Ground-state bootstrap of two coupled Kerr oscillators with one- and two-photon driving

Bosonic modes a and b have, with no cut-off on the number of quanta,
  H = a†²a² − 0.5(a† + a) + 2b†²b² − 3b†b − (b†² + b²) − 2a†b†ab + 0.5(a†b† + ab).
Bound its lowest eigenvalue E₀ on both sides.

Bounds, including derived ones, are rounded outwards (lower ones down, upper ones up). Widths and growth factors come from the printed numbers.

Means are taken in a ground state, averaged over complex conjugation, so they are real. The equations of motion are
  [a, H] = 2a†a² − 2b†ab + 0.5b† − 0.5
  [b, H] = −2a†ab + 4b†b² + 0.5a† − 2b† − 3b
Stationarity, ⟨[O, H]⟩ = 0, gives
  O = a: 2⟨a†a²⟩ − 2⟨b†ab⟩ + 0.5⟨b⟩ − 0.5 = 0
  O = b: −2⟨a†ab⟩ + 4⟨b†b²⟩ + 0.5⟨a⟩ − 5⟨b⟩ = 0
  O = a²: 4⟨a†a³⟩ − 4⟨b†a²b⟩ + 2⟨a²⟩ + ⟨b†a⟩ − ⟨a⟩ = 0
  O = a†b: −4⟨a†b†a²⟩ + 6⟨b†²ab⟩ + 0.5⟨a²⟩ − 2⟨ab⟩ − 3⟨b†a⟩ − 0.5⟨b²⟩ + 0.5⟨b⟩ = 0
  O = ab: 2⟨b†ab²⟩ + 0.5⟨a†a⟩ − 5⟨ab⟩ − 2⟨b†a⟩ + 0.5⟨b†b⟩ − 0.5⟨b⟩ + 0.5 = 0
No operator lowers the ground energy, so ⟨O†[H, O]⟩ ≥ 0:
  O = a: −2⟨a†²a²⟩ + 2⟨a†b†ab⟩ − 0.5⟨ab⟩ + 0.5⟨a⟩ ≥ 0
  O = a†: 2⟨a†²a²⟩ − 2⟨a†b†ab⟩ + 4⟨a†a⟩ + 0.5⟨ab⟩ − 2⟨b†b⟩ − 0.5⟨a⟩ ≥ 0
  O = b: 2⟨a†b†ab⟩ − 4⟨b†²b²⟩ − 0.5⟨ab⟩ + 2⟨b²⟩ + 3⟨b†b⟩ ≥ 0
  O = b†: −2⟨a†b†ab⟩ + 4⟨b†²b²⟩ − 2⟨a†a⟩ + 0.5⟨ab⟩ − 2⟨b²⟩ + 5⟨b†b⟩ − 3 ≥ 0
  O = a†a: −0.5⟨ab⟩ + 0.5⟨a⟩ ≥ 0
  O = a†b: 4⟨a†²b†a²b⟩ − 6⟨a†b†²ab²⟩ − 0.5⟨a†a²b⟩ + 2⟨a†ab²⟩ + 11⟨a†b†ab⟩ + 0.5⟨b†ab²⟩ − 6⟨b†²b²⟩ − 0.5⟨b†ab⟩ − ⟨ab⟩ + 2⟨b²⟩ + 3⟨b†b⟩ ≥ 0

For a short certificate, H equals −22.3 + v†Gv, where the positive pivots of G's Gaussian elimination show that it is a sum of squares:
  v = (b†b, a†a, b, a, b†, a†, 1), G = [2, −1, −0.234, −0.208, 0.234, 0.208, −3.77; −1, 1, −0.076, 0.275, 0.076, −0.275, −0.74; −0.234, −0.076, 1.943, 0.291, −1, 0.575, 1.05; −0.208, 0.275, 0.291, 0.214, −0.075, 0, −0.602; 0.234, 0.076, −1, −0.075, 0.597, −0.291, −1.284; 0.208, −0.275, 0.575, 0, −0.291, 0.266, 0.377; −3.77, −0.74, 1.05, −0.602, −1.284, 0.377, 21.437], pivots ≈ 2.0, 0.50, 1.8, 0.074, 0.029, 0.013, 0.44
So E₀ ≥ −22.3.

By themselves, squares O†O with O above degree 2 add nothing, since their leading terms can't cancel. They count in the rows that impose both ⟨O†O⟩ ≥ 0 and ⟨O†[H, O]⟩ ≥ 0. The table has the least and greatest ⟨H⟩ that the constraints allow, for all O up to a degree, from exactly checked semidefinite duals. The width between them is relative to 6.60, the best upper bound's gain over the best coherent state, whose energy is about −10.897.

constraints | free moments | lower | upper | width | seconds
squares only | 37 | −17.72 | none | — | 0.05
both, degree 2 | 51 | −17.64 | −2.30 | 2.3 | 0.1
both, degree 3 | 120 | −17.5030 | −10.29 | 1.1 | 2
both, degree 4 | 228 | −17.501315 | −13.58 | 0.59 | 28

A trial state with 30 oscillator states a mode gives E₀ ≤ −17.501287. With constraints left out at degree 3, each bound's distance from the opposite end of the best interval, [−17.501315, −17.501287], grows by the factor in brackets:

restriction | lower | upper
O above degree 2 only annihilates | −17.555 (×31) | −2.37 (×2.1)
O above degree 2 has at most one creation operator | −17.524 (×13) | −3.16 (×2.0)
no O above degree 2 mixes modes | −17.522 (×12) | −5.43 (×1.7)
⟨O†[H, O]⟩ ≥ 0 only to degree 2, stationarity kept | −17.5087 (×4.3) | −3.36 (×2.0)
⟨O†O⟩ only to degree 2 | −17.579 (×45) | −8.46 (×1.3)

With ⟨H⟩ at most the trial state's energy, the constraints bound other means, beside uncertified values.

mean of | certified at degree 3 | an optimum with squares only
a†a | [5.0096, 5.0176] | 5.02
b†b | [4.2114, 4.2167] | 4.23
a†²a² | [21.360, 21.429] | 21.31
a† + a | [4.091, 4.111] | 3.81
a†² + a² | [6.606, 6.646] | 6.38
a†b + b†a | [−7.273, −7.238] | −7.12
a†b† + ab | [−9.003, −8.981] | −8.82
a†b†ab | [21.802, 21.854] | 21.89

The best coherent state, rounded to a = 1.9 and b = −1.8, gives E₀ ≤ −10.885. On the Fock states |4, 3⟩, |4, 4⟩, |5, 4⟩, |5, 5⟩, |6, 5⟩,
  H = [−9, 0, √5, 0, 0; 0, −8, −0.5√5, 2.5, 0; √5, −0.5√5, −8, 0, 0.5√30; 0, 2.5, 0, −5, −0.5√6; 0, 0, 0.5√30, −0.5√6, −5],
and the vector (−0.84, 0.49, 1, −0.27, −0.46) gives E₀ ≤ −11.6. The ratio ⟨a†²a²⟩/⟨a†a⟩² is in [0.8484, 0.8539], so the number distribution is narrower than Poisson's. The variance of a + a† is in [0.72, 0.95], below the vacuum's 1. The covariance of a†a and b†b is positive, in [0.64, 0.76].